Casimir bounds for Fe₄ as a sulfide-bridged chain

Sites 1, 4 are Fe²⁺ (s = 2); sites 2, 3 are Fe³⁺ (s = 5/2). H = Σ J Sᵢ·Sⱼ over 3 bonds (model values, cm⁻¹):
J = 250 on 2–3
J = 100 on 1–2, 3–4
Bound E₀, the lowest of its 900 energies, by splitting H into solvable pieces.

Bounds are rounded outwards (lower ones down, upper ones up). Gaps, the slack and its shares come from the printed numbers.

If H is a sum of pieces, E₀ is at least the sum of their lowest eigenvalues. S(A) sums the spins on the sites A, so S(A)² = Σ s(s+1) + 2Σ Sᵢ·Sⱼ. Two such spins of sizes a and b, coupled to c (written a ⊗ b → c), have S(A)·S(B) = [c(c+1) − a(a+1) − b(b+1)]/2. Images are under (1 4)(2 3).

Minimizing each bond, E₀ ≥ −2×100×2×(5/2 + 1) − 250×(5/2)×(5/2 + 1) = −3587.5. That would need S₂·S(1,3) = −7 − 8.75 = −15.75, below its minimum −13.75.

A star is a site with some of its neighbours. A linear program shares the couplings among stars:
  100 S₂·S(1,3) ≥ −100×(5/2)×(9/2 + 1) = −1375; likewise S₃·S(2,4)
  50 S₂·S₃ ≥ −50×(5/2)×(5/2 + 1) = −437.5
Pairs in several pieces get their full J: 2×100 + 50 = 250 on 2–3 (and pairs equivalent by symmetry). So E₀ ≥ −2×1375 − 437.5 = −3187.5.

Any state's mean energy bounds E₀ from above. A collinear state with 2, 4 down satisfies every bond and gives −1562.5 − 2×500 = −2562.5. In a coupled state Sᵢ acts as gᵢS(A) (projection theorem), with g = 1 at first. Joining A to B adds the energy K times the product S(A)·S(B), where K = Σ J gᵢgⱼ over the bonds between them:
  Align S(1,3) to 9/2: g = 4/9 for s = 2 and 5/9 for s = 5/2.
  Align S(2,4) to 9/2: g = 4/9 for s = 2 and 5/9 for s = 5/2.
  S(1,3) with S(2,4), 9/2 ⊗ 9/2 → 0: product (0 − 24.75 − 24.75)/2 = −24.75, K = 2×100×(4/9)×(5/9) + 250×(5/9)×(5/9) = 10250/81, energy −56375/18.
So E₀ ≤ −56375/18, with S = 0.

method | certified E₀ | relative gap to −3135.77
3 bonds | ≥ −3587.5 | 14%
+ 2 stars | ≥ −3187.5 | 1.6%
+ mixtures of S(A)², S(B)², S(A)·S(B) (<0.1 s) | ≥ −3187.5 | 1.6%
SDP, ⟨O†O⟩ ≥ 0 for O linear in the spins (4 moments, <0.1 s) | ≥ −3636.7 | 16%
SDP, O quadratic (17 moments, <0.1 s) | ≥ −3136.04 | 0.0086%
collinear | ≤ −2562.5 | 18%
coupled | ≤ −3131.9 | 0.12%
diagonalization (blocks ≤ 20, <0.1 s) | −3135.78 to −3135.77 | 0

Uncertified ⟨Sᵢ·Sⱼ⟩, averaged over images, in the ground state (coupled state in brackets): −5.95 (−6.11) on 1–2, −7.78 (−7.64) on 2–3. The last split's slack, −3135.77 + 3187.5 = 51.73, divides among its pieces by how far their means in that state (from unrounded correlations) exceed their minima:
piece | mean | minimum | share with images
50 S₂·S₃ | −389.2 | −437.5 | 93%
100 S₂·S(1,3) | −1373.3 | −1375 | 7%

Diagonalization finds S = 0 for the ground state. It puts other total spins, led by 1, above −3084.1, so at least 51.67 cm⁻¹ higher.